Classical Heisenberg spins on the trellis lattice, with J₁, J₂, J₂′, J₄ and J₆

The infinite trellis lattice has sites (0,0), (0,1), repeated with periods (2,0) and (1,2), with metric R² = x² + 3y². Each site has a classical unit vector S in three dimensions, and H = Σ J Sᵢ·Sⱼ, counting each pair once, with couplings labelled by symmetry class.

class | R² | example | pairs per site
1 | 3 | (0,0) to (0,1) | 1/2
2 | 4 | (1,−1) to (0,0) | 1
2′ | 4 | (0,0) to (2,0) | 1
4 | 12 | (3,−1) to (0,0) | 1
6 | 16 | (0,0) to (4,0) | 1

Bound the ground-state energy per site, E₀, for (J₁, J₂, J₂′, J₄, J₆) = (−20, 6, 5, 2, 1), (−10, −5, −7, −2, 2), (12, 8, 5, 5, −3) and (8, −6, 1, −1, −2).

The Luttinger–Tisza method relaxes |S| = 1 on every site to ⟨|S|²⟩ = 1 on average. The energy is then a quadratic form in Fourier modes, so E₀ ≥ min λ(k), where λ is the lowest eigenvalue of Λ = ½ Σ J e^(ik·r), summed over the separations r from one sublattice to another. Here k·r = ux + vy, and the sublattices are those of (0,0) and (0,1). The nonzero upper entries are
Λ₁₁ = Λ₂₂ = J₂′ cos 2u + J₆ cos 4u
Λ₁₂ = (1/2)J₁ e^(iv) + (1/2)J₂(e^(i(u−v)) + e^(i(−u−v))) + (1/2)J₄(e^(i(3u−v)) + e^(i(−3u−v)))

Symmetric points of the zone, with some exact eigenvalues, are:
k₁ = (0°, 0°): (2J₂′ + 2J₆ − J₁ − 2J₂ − 2J₄)/2, (J₁ + 2J₂ + 2J₂′ + 2J₄ + 2J₆)/2
k₂ = (0°, 90°): (J₁ − 2J₂ + 2J₂′ − 2J₄ + 2J₆)/2, (2J₂ + 2J₂′ + 2J₄ + 2J₆ − J₁)/2
k₃ = (90°, 45°): (2J₆ − J₁ − 2J₂′)/2, (J₁ − 2J₂′ + 2J₆)/2

For (−20, 6, 5, 2, 1), in terms of each class's mean C = ⟨Sᵢ·Sⱼ⟩, the energy per site is E = −10C₁ + 6C₂ + 5C₂′ + 2C₄ + C₆ ≥ −24. A squared sum of the spins a, b, c, … of a cluster is never negative, and averaging it over the cluster's symmetry images constrains these means. Brackets give the classes of its pairs.
On the 5-site cluster a (−1,−1), b (1,−1), c (−2,0), d (0,0), e (2,0) [ac, ad, bd, be in class 2; ab, cd, de in 2′; ae, bc in 4; ce in 6], ⟨|a + b + c + 2d + e|²⟩ = 8 + 12C₂ + 10C₂′ + 4C₄ + 2C₆, so L₁ = 4 + 6C₂ + 5C₂′ + 2C₄ + C₆ ≥ 0. So E + 14 = L₁ + 10(1 − C₁) ≥ 0.
In floating point, λ = 4, −12, −14 at the symmetric points. The least found is −14, at k₃.
Coplanar spins at azimuth k·r + φ on the site at r (one φ for each sublattice), with k = (90°, 0°), φ = (0°, 0°), all at polar angle 90° (as whenever none is given), have C = (1, 0, −1, 0, 1) and E = −14. So E₀ = −14. Relative to the size of the upper bound, the gaps were 71% (bonds) and 0 (squares). The lower bound used only ⟨|S|²⟩ = 1, so it holds for every mode. The uniform mode has eigenvalue 4, so at magnetization M, E ≥ −14 + 18M², and a field h ≥ 36, which adds −hM, saturates the spins.

For (−10, −5, −7, −2, 2), E = −5C₁ − 5C₂ − 7C₂′ − 2C₄ + 2C₆ ≥ −21.
On the straight row a (−2,0), b (0,0), c (2,0) [ab, bc in 2′; ac in 6], ⟨|2b − a − c|²⟩ = 6 − 8C₂′ + 2C₆, so L₂ = 3 − 4C₂′ + C₆ ≥ 0.
On (1,−1), (−2,0), (0,0) [ac in 2; bc in 2′; ab in 4], ⟨|b + c − 2a|²⟩ = 6 − 4C₂ + 2C₂′ − 4C₄, so L₃ = 3 − 2C₂ + C₂′ − 2C₄ ≥ 0. So E + 17 = 2L₂ + L₃ + 5(1 − C₁) + 3(1 − C₂) ≥ 0.
Here λ = −17, −7, 4 at the symmetric points. The least found is −17, at k₁.
Collinear spins with k = (0°, 0°), φ = (0°, 0°) have C = (1, 1, 1, 1, 1) and E = −17. So E₀ = −17. The gaps were 24% (bonds) and 0 (squares).

For (12, 8, 5, 5, −3), E = 6C₁ + 8C₂ + 5C₂′ + 5C₄ − 3C₆ ≥ −27.
On the rhombus a (−1,−1), b (1,−1), c (0,0), d (2,0) [ac, bc, bd in 2; ab, cd in 2′; ad in 4], ⟨|a + b + c + d|²⟩ = 4 + 6C₂ + 4C₂′ + 2C₄, so L₄ = 2 + 3C₂ + 2C₂′ + C₄ ≥ 0. So E + 17 = (5/2)L₄ + 6(1 + C₁) + (1/2)(1 + C₂) + (5/2)(1 + C₄) + 3(1 − C₆) ≥ 0.
Here λ = −17, −5, −14 at the symmetric points. The least found is −17, at k₁.
Collinear spins with k = (0°, 0°), φ = (0°, 180°) have C = (−1, −1, 1, −1, 1) and E = −17. So E₀ = −17. The gaps were 59% (bonds) and 0 (squares).

For (8, −6, 1, −1, −2), E = 4C₁ − 6C₂ + C₂′ − C₄ − 2C₆ ≥ −14.
On (1,−1), (0,0), (4,0) [ab in 2; ac in 4; bc in 6], ⟨|2b − a − c|²⟩ = 6 − 4C₂ + 2C₄ − 4C₆, so L₅ = 3 − 2C₂ + C₄ − 2C₆ ≥ 0. So E + 12 = L₃ + L₅ + 4(1 + C₁) + 2(1 − C₂) ≥ 0.
Here λ = −4, −12, −7 at the symmetric points. The least found is −12, at k₂.
Collinear spins with k = (0°, 90°), φ = (0°, 90°) have C = (−1, 1, 1, 1, 1) and E = −12. So E₀ = −12. The gaps were 17% (bonds) and 0 (squares).